Cluster expansion of a lattice gas on the cation lattice of the Th₃P₄ structure type: how to share the energy among clusters

The infinite cation lattice of the Th₃P₄ structure type has sites (1,0,−2), (−2,1,0), (2,3,0), (0,−2,1), (3,0,2), (0,2,3), repeated with periods (4,4,4), (4,−4,4) and (−4,4,4), with metric R² = x² + y² + z². Each site has an occupation n = 0 or 1, and H = Σ V nᵢnⱼ + Σ W nᵢnⱼnₖ − Σ μ nᵢ, counting each pair once, with couplings labelled by symmetry class. W acts on every image of the equilateral triangle (1,0,−2), (−2,1,0), (0,−2,1) (4/3 per site).

class | R² | example | pairs per site
1 | 14 | (−2,1,0) to (0,−2,1) | 4
2 | 20 | (−2,1,0) to (2,3,0) | 2

Bound the ground-state energy per site, E₀, for (V₁, V₂, W, μ) = (6, 2, 3, 30), (5, 4, 2, 11) and (5, 5, 2, 23).

With spatial averages θ = ⟨n⟩, P = ⟨nᵢnⱼ⟩ and T = ⟨nᵢnⱼnₖ⟩, the energy per site is E = 4V₁P₁ + 2V₂P₂ + (4/3)WT − μθ. If a cluster's energy ε averages to E over its symmetry images, then E₀ ≥ min ε. Equal shares divide each coefficient by the number of such terms in the cluster. Optimized shares, from a linear program, move weight between terms that are congruent under the lattice's symmetries. Consistent marginals also allow differences of congruent products that are not in H, which average to zero too. Every bound is checked exactly on all states. The clusters need not be nested, and a site's letter also stands for its value.

sites | cluster | terms in θ, P₁, P₂, T | states up to symmetry
6 | a (1,0,−2), b (−2,1,0), c (2,3,0), d (0,−2,1), e (3,0,2), f (0,2,3) | 6, 9, 3, 2 | 24
8 | a (2,−3,−4), b (1,0,−2), c (4,−2,−1), d (−2,1,0), e (6,1,0), f (0,−2,1), g (3,0,2), k (2,−3,4) | 8, 12, 2, 4 | 70
9 | a (4,2,−3), b (1,0,−2), c (4,−2,−1), d (−2,1,0), e (6,1,0), f (2,3,0), g (0,−2,1), k (3,0,2), l (0,2,3) | 9, 16, 6, 4 | 272
11 | a (4,2,−3), b (1,0,−2), c (−1,4,−2), d (4,−2,−1), e (−2,1,0), f (6,1,0), g (2,3,0), k (0,−2,1), l (3,0,2), m (5,4,2), o (0,2,3) | 11, 20, 8, 4 | 1056

The 6-site cluster can be checked by hand. The table below lists its states up to symmetry, with their sums of the terms in θ, P₁, P₂, T, and their energies.
For (6, 2, 3, 30), equal shares for (θ, P₁, P₂, T) are (−5, 8/3, 4/3, 2), which gives ε₁ ≥ −11. Adding (1/3)(ce + cf + ef) − (2/3)(ac + bf + de) + (1/3)(ab + ad + bd), which averages to 0, gives ε₁′ ≥ −32/3.
For (5, 4, 2, 11), equal shares are (−11/6, 20/9, 8/3, 4/3), which gives ε₂ ≥ −11/3.
For (5, 5, 2, 23), equal shares are (−23/6, 20/9, 10/3, 4/3), which gives ε₃ ≥ −23/3.

abcdef | sums of its terms | 3ε₁ | 3ε₁′ | 18ε₂ | 18ε₃
000000 | 0, 0, 0, 0 | 0 | 0 | 0 | 0
000001 | 1, 0, 0, 0 | −15 | −15 | −33 | −69
000011 | 2, 1, 0, 0 | −22 | −21 | −26 | −98
000100 | 1, 0, 0, 0 | −15 | −15 | −33 | −69
000101 | 2, 0, 1, 0 | −26 | −26 | −18 | −78
000110 | 2, 1, 0, 0 | −22 | −24 | −26 | −98
000111 | 3, 2, 1, 0 | −25 | −26 | 29 | −67
001011 | 3, 3, 0, 1 | −15 | −12 | 45 | −63
001100 | 2, 0, 0, 0 | −30 | −30 | −66 | −138
001101 | 3, 1, 1, 0 | −33 | −32 | −11 | −107
001110 | 3, 2, 0, 0 | −29 | −30 | −19 | −127
001111 | 4, 4, 1, 1 | −18 | −17 | 100 | −32
010100 | 2, 1, 0, 0 | −22 | −21 | −26 | −98
010101 | 3, 2, 1, 0 | −25 | −26 | 29 | −67
010110 | 3, 2, 0, 0 | −29 | −30 | −19 | −127
010111 | 4, 4, 1, 0 | −24 | −26 | 76 | −56
011100 | 3, 1, 1, 0 | −33 | −32 | −11 | −107
011101 | 4, 3, 2, 0 | −28 | −28 | 84 | −36
011110 | 4, 3, 1, 0 | −32 | −32 | 36 | −96
011111 | 5, 6, 2, 1 | −13 | −13 | 195 | 39
110100 | 3, 3, 0, 1 | −15 | −12 | 45 | −63
110101 | 4, 4, 1, 1 | −18 | −17 | 100 | −32
110111 | 5, 6, 2, 1 | −13 | −13 | 195 | 39
111111 | 6, 9, 3, 2 | 6 | 6 | 354 | 174

For (6, 2, 3, 30), take vacancies only at (1,0,−2), (6,1,0), (2,3,0), (0,−2,1), (0,6,1), (−5,0,2), (−3,4,2), (2,−3,4), (−2,−1,4), (4,2,5), (−1,4,6), with periods (8,8,0), (8,0,8), (0,8,8) (24-site cell, space group I-4). Its moments (θ, P₁, P₂, T) are (13/24, 5/24, 1/4, 0), so E₀ ≤ −41/4. The table gives a lowest state of each cluster under equal shares, and its lower bounds. Gaps, in brackets, are relative to the ordering energy (a uniformly random configuration’s energy minus this one’s), −15/2 + 41/4 = 11/4. Consistent marginals gain nothing over optimized shares on these clusters.

sites | lowest state | equal | optimized
6 | 001101 | −11 (27%) | −32/3 (15%)
8 | 10011001 | −15 (173%) | −31/3 (3.0%)
9 | 101110101 | −12 (64%) | −31/3 (3.0%)
11 | 10110001011 | −327/22 (168%) | −31/3 (3.0%)

So −31/3 ≤ E₀ ≤ −41/4. On 6 sites equal shares pick 001101, which, averaged over the cluster's symmetries, gives ⟨ac⟩ = 0 but ⟨ce⟩ = 1/3, although these are congruent.

For (5, 4, 2, 11), take particles only at (4,−6,−3), (−1,4,−2), (4,6,−1), (−2,−7,0), (6,1,0), (−6,3,0), (2,11,0), (0,−10,1), (0,−2,1), (5,−4,2), (−5,0,2), (−5,8,2), (0,2,3), (2,13,4), (1,−8,6), (1,8,6), (4,−2,7), (2,3,8), with periods (8,0,−8), (4,4,12), (−4,20,−4) (66-site cell, space group Cc). Its moments are (3/11, 1/132, 1/22, 0), so E₀ ≤ −82/33. Gaps, in brackets, are relative to the ordering energy, 11/6 + 82/33 = 95/22. An entry “same” repeats the bound to its left.

sites | lowest state | equal | optimized | marginals
6 | 001100 | −11/3 (27%) | same | same
8 | 10011001 | −11/2 (70%) | −11/4 (6.1%) | same
9 | 010010001 | −11/3 (27%) | −11/4 (6.1%) | −47/18 (2.9%)
11 | 00110000011 | −4 (35%) | −11/4 (6.1%) | −47/18 (2.9%)

So −47/18 ≤ E₀ ≤ −82/33. On 8 sites equal shares pick 10011001, which gives ⟨b⟩ = 0 but ⟨a⟩ = 1. On 9 sites optimized shares still allow 000000100 (1/4), 000001100 (1/4) and 010010001 (1/2), which give ⟨cd⟩ = 0 but ⟨ad⟩ = 1/4.

For (5, 5, 2, 23), take particles only at (4,2,−3), (−1,4,−2), (4,−2,−1), (2,−5,0), (2,3,0), (0,−2,1), (−5,0,2), (5,4,2), (0,2,3), (6,−1,4), (1,0,6), with periods (8,8,0), (8,0,8), (0,8,8) (24-site cell, space group I-4). Its moments are (11/24, 1/8, 1/6, 0), so E₀ ≤ −51/8. Gaps, in brackets, are relative to the ordering energy, −11/3 + 51/8 = 65/24. Consistent marginals gain nothing over optimized shares on these clusters.

sites | lowest state | equal | optimized
6 | 001100 | −23/3 (48%) | same
8 | 10011001 | −23/2 (189%) | −13/2 (4.6%)
9 | 011110001 | −70/9 (52%) | −13/2 (4.6%)
11 | 10100101011 | −409/44 (108%) | −13/2 (4.6%)

So −13/2 ≤ E₀ ≤ −51/8.

The linear programs for the two largest clusters took 0.1 s on 9 sites and 0.6 s on 11 sites.